Is there a complete gap above band 1 of a rectangular lattice with plane group pm?

An atom in the infinite continuum has H = −∇² + V with

V = 0.2 cos y − 0.2 sin y + 0.2 cos x cos y.

The coordinates are the phases bᵢ·r of the cell's reciprocal basis, so ∇² = ∂x² + 0.5∂y², with energies in units of ħ²b₁²/2m. Reciprocal vectors G = (h, j) have integer entries, and |G|² = h² + 0.5j². Bound Δ = min E₂(k) − max E₁(k), over the whole Brillouin zone of the primitive cell.

Bounds are rounded outwards (lower ones down, upper ones up), and squared distances are rounded up. Percentages and bounds on Δ come from the printed numbers, unless marked “before rounding” or “by slope”.

Term by term V ≥ −(0.2×1 + 0.2×1 + 0.2×1) = −0.6, and subdividing the cell proves V ≥ v = −0.448.

Symmetry and time reversal leave 1/4 of the zone, a quadrilateral with corners Γ = (0, 0), Y = (0, 1/2), X = (1/2, 0) and S = (1/2, 1/2), where |k|² ≤ 3/8. Plane waves up to a cutoff give upper bounds. On the rest H(k) ≥ d(G) = (|G| − |k|max)² − 0.448. If every d exceeds 0.6, subtracting Σ V|G⟩⟨G|V/(d − 0.6) over them (Schur) gives a lower matrix, whose levels below 0.6 are lower bounds at every k. Where a coarse search puts the edges, the two matrices give:

G² up to | waves | least d | E₁ at S | E₂ at X
2 | 11 | (√3 − 0.612)² − 0.448 ≈ 0.8 | [0.1197, 0.1731] | [0.1975, 0.2031]
5.5 | 27 | (√6 − 0.612)² − 0.448 ≈ 2.9 | [0.16529, 0.16561] | [0.201747, 0.201816]
11 | 51 | (√12 − 0.612)² − 0.448 ≈ 7.7 | [0.1653825, 0.1653826] | [0.2017764, 0.2017765]

With 51 waves, the symmetry points and corners show that Δ ≤ 0.2018 − 0.1653 = 0.0365:

k | levels for V = 0 | E₁ | E₂
Γ | 0, 1/2 (×2) | [−0.0783, −0.0782] | [0.4733, 0.4734]
Y | 1/8 (×2) | [−0.0413, −0.0412] | [0.2355, 0.2356]
X | 1/4 (×2) | [0.1384, 0.1385] | [0.2017, 0.2018]
S | 3/8 (×4) | [0.1653, 0.1654] | [0.2500, 0.2501]

In between, use that H(k) − |k|² is affine in k. Cut the domain into six cells and freeze the lowest state of each centre. Its energy is at least E₁ and convex in k, so the corners prove E₁ ≤ 0.2092:

corners | top Ritz value there
Γ, Y, (1/4, 1/4) | −0.0589, −0.0021, 0.0000
Γ, X, (1/4, 1/4) | −0.0748, 0.1691, 0.0068
(1/4, 1/4), Y, S | 0.0186, −0.0324, 0.2092
(1/4, 1/4), X, (1/2, 1/4) | 0.0098, 0.1659, 0.1759
(1/4, 1/4), (1/2, 1/4), (3/8, 3/8) | 0.0032, 0.1778, 0.0913
(3/8, 3/8), (1/2, 1/4), S | 0.1011, 0.1711, 0.1904

For E₂, cut the domain afresh, and in each cell add to the lower matrix a large multiple of the projector on the centre's lowest state. That has rank one, so the least eigenvalue μ is still at most E₂. For any point c, μ − |k − c|² is concave in k, so its least value at the corners bounds the whole cell. With rounded entries this gives E₂ ≥ 0.1742:

corners | μ there | c | squared distance to c | least difference
Γ, Y, (1/4, 1/4) | 0.4569, 0.1981, 0.3681 | Y | 0.1250, 0, 0.0938 | 0.1981
Γ, X, (1/4, 1/4) | 0.4719, 0.1742, 0.3623 | X | 0.2500, 0, 0.0938 | 0.1742
(1/4, 1/4), Y, (1/4, 1/2) | 0.3508, 0.2293, 0.2883 | (0.01, 0.5) | 0.0889, 0.0001, 0.0576 | 0.2292
(1/4, 1/4), (1/4, 1/2), S | 0.3494, 0.2885, 0.2184 | S | 0.0938, 0.0625, 0 | 0.2184
(1/4, 1/4), X, (1/2, 1/4) | 0.3666, 0.1821, 0.1998 | (0.5, 0.05) | 0.0825, 0.0013, 0.0200 | 0.1798
(1/4, 1/4), (1/2, 1/4), S | 0.3617, 0.2017, 0.2262 | (0.5, 0.28) | 0.0630, 0.0005, 0.0242 | 0.2012

Conversely, E₁ ≥ 0.1653825 at S and E₂ ≤ 0.2017765 at X, so Δ ≤ 0.0363940. The slack is the distance to that, as a share of its size. Now bisect the worst cell repeatedly, each half keeping its parent's bound if that is better. Here the corner values and distances aren't rounded. For comparison, the last column uses only that √(E + 0.448) has slope at most 1 in k, with at least as many cells.

cells | max E₁ ≤ | min E₂ ≥ | Δ ≥ | slack | time | Δ ≥, by slope
2 + 2 | 0.2564 | 0.1512 | −0.1052 | 389% | 53 ms | −0.8428
6 + 6 | 0.2092 | 0.1742 | −0.0350 | 196% | 0.2 s | −0.4060
24 + 24 | 0.1730 | 0.1967 | 0.0237 | 35% | 1.0 s | −0.1321
100 + 100 | 0.165389 | 0.201770 | 0.036381 | 0.036% | 4.3 s | −0.0058

So 0.036381 ≤ Δ ≤ 0.0363940, and the gap is complete. Before rounding, the cutoff's uncertainty in the two levels behind the upper bound makes up under 1% of this interval. Discarding the cells whose bounds rule them out puts the maximum within 0.058 of S and the minimum within 0.012 of X, up to symmetry, so the gap is indirect.

The same proof at other depths gives:

V scaled by | max E₁ | min E₂ | Δ
0.25 | [0.3278, 0.3279] | [0.1585, 0.1586] | [−0.1694, −0.1692]
0.5 | [0.2769, 0.2770] | [0.1884, 0.1885] | [−0.0886, −0.0884]
0.75 | [0.2226, 0.2227] | [0.2140, 0.2143] | [−0.0087, −0.0083]
1 | [0.1653825, 0.165389] | [0.201770, 0.2017765] | [0.036381, 0.0363940]

The gap opens between 0.75 and 1 times this depth.